H in a magnetic field of 0.6 and in a cavity of radius 5: a two-sided bound from Temple's inequality, and the terms that raise the lower bound

An electron moves at distance r from a charge 1 fixed at the origin, and at distance ρ from the z axis. A magnetic field of strength 0.6 is parallel to z. In the symmetric gauge, and with spin left out, it adds 0.6²/8 times the squared distance from the axis. A hard wall confines it to r ≤ 5. E is the lowest level with angular momentum 0 about the z axis. In atomic units
  H = −∇²/2 + V, with V = 9ρ²/200 − 1/r.
The task is to bound E from both sides, without a basis set. Proved bounds are rounded outwards at each step, starting from unrounded values. The window and the final percentages come from the printed energies, and a number after “at most” is rounded up.

The configurations are 0 ≤ ρ ≤ r ≤ 5. The lowest state is unique and has no nodes, so it is a function of r and ρ. With Δ = ∇²,
  |∇r|² = 1, |∇ρ|² = 1, ∇r·∇ρ = ρ/r, Δr = 2/r, Δρ = 1/ρ.

Let E₁ be the next level among states of this form, or the start of their continuum if there is none. On these states (H − E)(H − E₁) ≥ 0, as no level lies between. For a trial state with mean ⟨H⟩ < E₁ and variance σ² = ⟨H²⟩ − ⟨H⟩², that gives
  ⟨H⟩ − σ²/(E₁ − ⟨H⟩) ≤ E ≤ ⟨H⟩ (Temple's inequality).
E₁ may be replaced by a proved lower bound that is still above ⟨H⟩, but not by a variational estimate, which is too high. So first bound E₁ from below.

Leaving out the wall can only lower each level. Share the kinetic energy between K = −κ∇²/2 − 1/r and L = −η²∇²/2 + 9ρ²/200, with κ + η² = 1.
Take K first. This is hydrogen-like, with levels −1/(2κn²), and among all states with this symmetry there is one with n = 1 below those with n = 2. So its two lowest levels are at least K₀ = −1/(2κ) and K₁ = −1/(8κ).
Now take L. This is an oscillator with frequencies 0.3η across the axis and 0 along it. Motion along the axis is free, so the spectrum is continuous from its lowest point. So its two lowest levels are at least L₀ = 0.3η and L₁ = 0.3η.
By Weyl's inequality, E₁ is at least K₁ + L₀ and at least K₀ + L₁. Scan η from 0 to 0.95 in steps of 0.05. Some of the results, including the best, are:
  η | K₁ + L₀ | K₀ + L₁
  0 | −0.125 | −0.500
  0.3 | −0.048 | −0.460
  0.6 | −0.016 | −0.602
  0.9 | −0.388 | −2.362
  0.55 | −0.015 | −0.552
The best is η = 0.55, which proves E₁ ≥ −0.015.

So use E₁ ≥ −0.015. Now take ψ = wP exp(−S), where w = 25 − r² vanishes on the wall. For any function g,
  H(g exp(−S)) = (Wg + ∇S·∇g − Δg/2) exp(−S), with W = V + ΔS/2 − |∇S|²/2.
The variance is the mean square of Hψ/ψ − ⟨H⟩, the deviation of the local energy. Each round shows how much of it lies in a few regions, but chooses its term by scanning a fixed list of 19 terms for P and 3 for S. A constant in a denominator is tried at two values, and the better is used. Terms are ranked by the lower bound that they give. The best term, one of the next four, the one with the lowest ⟨H⟩ and a few drawn at random are shortlisted and optimized more thoroughly, and the best of them is kept. A large variational calculation, which is no part of the proof, is done first to set the regions and the constants, to measure gains and to judge when to stop.
The tables below are only computed. Those of the shortlists use unrounded values, and leave out near-ties with the best. For each state that is kept, P is optimized again after S is rounded, and ⟨H⟩ and σ² are enclosed by quadrature with rigorous error bounds.

Start with S = r and P = 1.
Then ⟨H⟩ ≈ −0.424831 and σ² ≤ 0.00205. Temple's correction is at most 0.00205/0.409 ≤ 0.00502, which proves −0.42986 ≤ E ≤ −0.42483.

Round 1. Of four regions, which may overlap, those with the most variance are:
  region | probability | share of σ² | mean deviation there
  r > 2.4 | 7% | 58% | within ±0.005
  ρ < 0.26 | 7% | 5% | 0.003
  ρ > 2 | 8% | 36% | 0.057
With all the parameters optimized again for each shortlisted term:
  term | its coefficient | ⟨H⟩ | σ² | lower bound
  ρ² in S | 0.019 | −0.425397 | 0.00129 | −0.42854
  ρ⁴/r in P | −0.0043 | −0.425283 | 0.00155 | −0.42905
  ρ⁴/(0.5 + r)² in P | −0.022 | −0.425461 | 0.00131 | −0.42866
  r² − ρ² in S | −0.034 | −0.426360 | 6.57×10⁻⁴ | −0.42796
  ρ⁴ in P | −0.00061 | −0.425047 | 0.00186 | −0.42959
  rρ² in P | −0.0038 | −0.425088 | 0.00169 | −0.42920
Keep r² − ρ² in S. Rounded, S = 1.002r − 0.034(r² − ρ²) and P = 1.
Then ⟨H⟩ ≈ −0.426355 and σ² ≤ 6.60×10⁻⁴. Temple's correction is at most 6.60×10⁻⁴/0.411 ≤ 0.00161, which proves −0.42797 ≤ E ≤ −0.42635.

Round 2. Of four regions, which may overlap, those with the most variance are:
  region | probability | share of σ² | mean deviation there
  r > 2.4 | 8% | 75% | 0.037
  ρ < 0.26 | 7% | 1% | 0.007
  ρ > 2 | 8% | 72% | 0.053
With all the parameters optimized again for each shortlisted term:
  term | its coefficient | ⟨H⟩ | σ² | lower bound
  ρ²/(r(3 + r)) in P | 0.017 | −0.426381 | 6.23×10⁻⁴ | −0.42790
  r² in P | −0.0089 | −0.426541 | 4.69×10⁻⁴ | −0.42768
  ρ²/(1 + r²) in P | 0.020 | −0.426373 | 6.00×10⁻⁴ | −0.42783
  ρ⁴/(0.5 + r)² in P | −0.014 | −0.426572 | 4.24×10⁻⁴ | −0.42760
  ρ² in P | −0.010 | −0.426551 | 4.51×10⁻⁴ | −0.42765
  ρ² in S | 0.011 | −0.426550 | 4.50×10⁻⁴ | −0.42764
  1/(3 + r) in P | −0.41 | −0.426569 | 4.65×10⁻⁴ | −0.42770
Keep ρ⁴/(0.5 + r)² in P. Rounded, S = r − 0.03(r² − ρ²) and P = 1 − 0.013ρ⁴/(0.5 + r)².
Then ⟨H⟩ ≈ −0.426590 and σ² ≤ 4.20×10⁻⁴. Temple's correction is at most 4.20×10⁻⁴/0.411 ≤ 0.00103, which proves −0.42762 ≤ E ≤ −0.42658.
In one more round, the best term closes less than a fifth of the gap from the last table's best bound to the large calculation's E, so stop here.

The window is 0.0010 wide. The large variational calculation gives E ≈ −0.42674 and E₁ ≤ 0.333 (computed). So 85% of the window lies below E, and a better bound on E₁ could cut Temple's correction by at most 46%.